Rydberg blockade on a 17-site patch of the kagome lattice, at detuning Δ = −1

17 atoms sit on a triangular grid of spacing 1 (dots are empty):
   .   1   2   3   4   .
 .   5   .   6   .   7   .
   8   9  10  11  12  13
14   .  15   .  16   .  17
A radius of 1.3 blockades 24 pairs: 1–2, 1–5, 2–3, 2–6, 3–4, 3–6, 4–7, 5–8, 5–9, 6–10, 6–11, 7–12, 7–13, 8–9, 8–14, 9–10, 9–15, 10–11, 10–15, 11–12, 11–16, 12–13, 12–16, 13–17. No such pair may be doubly excited. In units of half the Rabi frequency, H = −Σ σˣᵢ − Δk on the allowed configurations, where k counts excited atoms and Δ = −1. Bound the lowest energy E₀.

Bounds, including those on Hψ/ψ, ⟨k⟩ and the cliques' levels, are rounded outwards (lower ones down, upper ones up). Widths come from the printed bounds.

Keeping the blockade only inside the cliques {1,5}, {2,3,6}, {4,7}, {8,14}, {9,10,15}, {11,12,16}, {13,17} enlarges the space, which can only lower the energy. Each clique is then a superatom whose drive grows as √size, with lowest level −(−1 + √(1 + 4×3))/2 > −1.303 and −(−1 + √(1 + 4×2))/2 = −1, so E₀ ≥ −3×1.303 − 4×1 = −7.909.

Off-diagonal elements are ≤ 0, so E₀ ≥ min Hψ/ψ for any ψ > 0 (Barta). The N(k) configurations with k excitations leave at most F(k) atoms free to be excited. Take ψ = 0.47ᵏ. Then Hψ/ψ (last column) is lowest for an excited set that leaves the most free:
k | N | such a set | its free atoms | F | −k/0.47 + k − 0.47F ≥
0 | 1 | {} | {1…17} | 17 | −7.99
1 | 17 | {14} | {1…7,9…13,15,16,17} | 15 | −8.18
2 | 112 | {14,17} | {1…7,9,10,11,12,15,16} | 13 | −8.37
3 | 366 | {1,14,17} | {3,4,6,7,9,10,11,12,15,16} | 10 | −8.09
4 | 633 | {5,14,15,17} | {2,3,4,6,7,11,12,16} | 8 | −8.28
5 | 575 | {1,3,7,14,17} | {9,10,11,15,16} | 5 | −7.99
6 | 250 | {1,3,7,14,16,17} | {9,10,15} | 3 | −8.18
7 | 38 | {1,3,7,8,10,16,17} | {} | 0 | −7.9
So this ψ gives E₀ ≥ −8.37. From above, ψ = 0.45ᵏ weights the rows by N×0.2025ᵏ ≈ 1, 3.44, 4.59, 3.04, 1.06, 0.196, 0.0172, 0.000531. The unrounded weights give ⟨k⟩ ≥ 2.028, so E₀ ≤ −(−1 + 2/0.45)⟨k⟩ ≤ −6.98.

Now let ψ be any function of k. Barta gives E₀ ≥ −8.21 if every ratio r(k) = ψ(k+1)/ψ(k) has F(k)r(k) ≤ 8.21 + k − k/r(k−1). Rounding each down:
  r(0) = 8.21/17 → 0.482
  r(1) = (8.21 + 1 − 1/0.482)/15 → 0.475
  r(2) = (8.21 + 2 − 2/0.475)/13 → 0.461
  r(3) = (8.21 + 3 − 3/0.461)/10 → 0.47
  r(4) = (8.21 + 4 − 4/0.47)/8 → 0.462
  r(5) = (8.21 + 5 − 5/0.462)/5 → 0.477
  r(6) = (8.21 + 6 − 6/0.477)/3 → 0.543
and finally 8.21 + 7 − 7/0.543 ≈ 2.3 ≥ 0. This is a tridiagonal eigenproblem with squared off-diagonals (k+1)F(k) = 17, 30, 39, 40, 40, 30, 21. Rayleigh's upper bound replaces F(k) by its mean (k+1)N(k+1)/N(k), giving 17, 2²×112/17 ≈ 26.4, 3²×366/112 ≈ 29.4, 4²×633/366 ≈ 27.7, 5²×575/633 ≈ 22.7, 6²×250/575 ≈ 15.7, 7²×38/250 ≈ 7.45.

Or each excited atom brings its own factor:
atoms | neighbours | factor | true occupation ≈
14, 17 | 14: {8} | 0.57 | 0.21
1, 4 | 1: {2,5} | 0.57 | 0.15
15, 16 | 15: {9,10} | 0.46 | 0.16
2, 3 | 2: {1,3,6} | 0.43 | 0.10
5, 7 | 5: {1,8,9} | 0.44 | 0.11
8, 13 | 8: {5,9,14} | 0.44 | 0.09
6 | 6: {2,3,10,11} | 0.41 | 0.09
9, 12 | 9: {5,8,10,15} | 0.37 | 0.07
10, 11 | 10: {6,9,11,15} | 0.43 | 0.08
Of the 1992 configurations, none is worse than the first of these three:
  {1,3,7,9,11,14,17} excited, none free: 7 − 3/0.57 − 2/0.43 − 1/0.44 − 1/0.37 ≥ −7.890
  {2,5,7,11,14,15,17} excited, none free: 7 − 2/0.43 − 2/0.44 − 2/0.57 − 1/0.46 ≥ −7.880
  {2,4,5,11,13,14,15} excited, none free: 7 − 2/0.43 − 2/0.57 − 2/0.44 − 1/0.46 ≥ −7.880
So E₀ ≥ −7.890, against −8.37 with one factor.

Barta's and Rayleigh's bounds, each optimized separately, with parameters counted after symmetry and widths relative to the 7.0854 that driving provably gains:
  ψ(k), from the two tridiagonal eigenvalues (7 parameters): [−8.2019, −7.0003], 17%
  a factor per excited atom (9 parameters): [−7.8448, −7.0776], 11%
  × a function of k (15 parameters, 0.1 s): [−7.4672, −7.0790], 5.5%
  × a factor per free atom (22 parameters, 0.4 s): [−7.1173, −7.0853], 0.45%
  × pair factors at distance 2 in the blockade graph (32 parameters, 0.4 s): [−7.1133, −7.0853], 0.40%
  eigenvector (all 1992 configurations): [−7.0855, −7.0854]

Eigenvectors also give E₀ ≥ −6.6092 at Δ = −1.25 and −7.6149 at −0.75. By concavity in Δ, the ground state's ⟨k⟩ lies between 4(7.0854 − 6.6092) = 1.9048 and 4(7.6149 − 7.0854) = 2.118.